Freezing one spin at a time: a lower bound for a ring of 8 sites in the Hubbard model

The eight sites have one orbital each, and the eight bonds are 1–2–…–8 and 1–8. The Hamiltonian is H = −t Σ hᵢⱼ + U Σ nᵢ↑nᵢ↓, where hᵢⱼ = Σσ (c†ᵢσ cⱼσ + h.c.) hops along a bond. Here t = 1 and U = 4, so energies are in units of t.

We bound E₀, the lowest energy of this finite lattice model with six electrons, from below using only 8×8 matrices.

Bounds are rounded outwards (lower ones down, upper ones up), unless marked “about”. Gaps and percentages come from the printed numbers.

The one-electron levels are ±2, ±1.414 (twice) and 0 (twice), so six free electrons close a shell below a gap of 1.414. Minimizing the one-body part and the interaction separately gives about −9.66. From above, the best determinant found, which breaks spin symmetry with |n↑ − n↓| up to 0.57, gives −5.347 and a Lanczos vector of spin 0 over 3136 determinants gives E₀ ≤ −6.672, a correlation energy of 1.325.

Every multiplet has a state with three electrons of each spin. Write H = H↑ + H↓, where H↑ has the up spins' one-body terms and half of the interaction. The down electrons don't move in H↑ (a Falicov–Kimball model), so its minimum is found by freezing them on three sites, raising those by 2, and filling the lowest three levels. H↓ has the same minimum. There are 56 patterns, in 5 symmetry classes, and all were bounded in interval arithmetic in <0.01 s. A bond is cut if just one of its ends holds a frozen electron.

frozen on | equivalent patterns | bonds cut | moving electrons there | energy ≥
{1, 3, 6} | 8 | 6 | 0.41 | −3.4163
{1, 2, 4} | 16 | 4 | 0.39 | −3.4131
{1, 2, 5} | 16 | 4 | 0.37 | −3.3971
{1, 2, 3} | 8 | 2 | 0.32 | −3.3704
{1, 3, 5} | 8 | 6 | 0.49 | −3.2891

With {1, 3, 6} frozen, the filled levels are −1.514, −1.170 and −0.732, and the next is 0.428. No pattern cuts more than its six bonds. Before rounding, the filled levels add up to the table's first energy, so E₀ ≥ 2×(−3.4163) = −6.8326. That closes 95% of the distance from −9.66 to the upper bound and leaves 12% of the correlation energy. A term Σ wᵢ(nᵢ↑ − nᵢ↓) can be moved from one half to the other, but all sites are equivalent and the bound is concave in w, so that gains nothing. For other U and electron numbers N the same steps give:

U | N | a lowest pattern at w = 0 | bonds cut | E₀ ≥ | E₀ ≤ (determinant)
−4 | 6 | {1, 3, 6} | 6 | −16.599 | −14.998
0.5 | 6 | {1, 3, 6} | 6 | −9.129 | −9.094
2 | 6 | {1, 3, 6} | 6 | −7.894 | −7.406
8 | 6 | {1, 2, 3} | 2 | −6.095 | −3.863
16 | 6 | {1, 2, 3} | 2 | −5.785 | −3.527
4 | 2 | {1} | 2 | −3.801 | −3.578
4 | 4 | {1, 2} | 2 | −6.365 | −5.406
4 | 8 | {1, 3, 5, 7} | 8 | −5.401 | −3.748
4 | 10 | {1, 2, 4, 5, 7} | 6 | 1.167 | 2.653
4 | 12 | {1, 2, 3, 4, 5, 6} | 2 | 9.635 | 10.594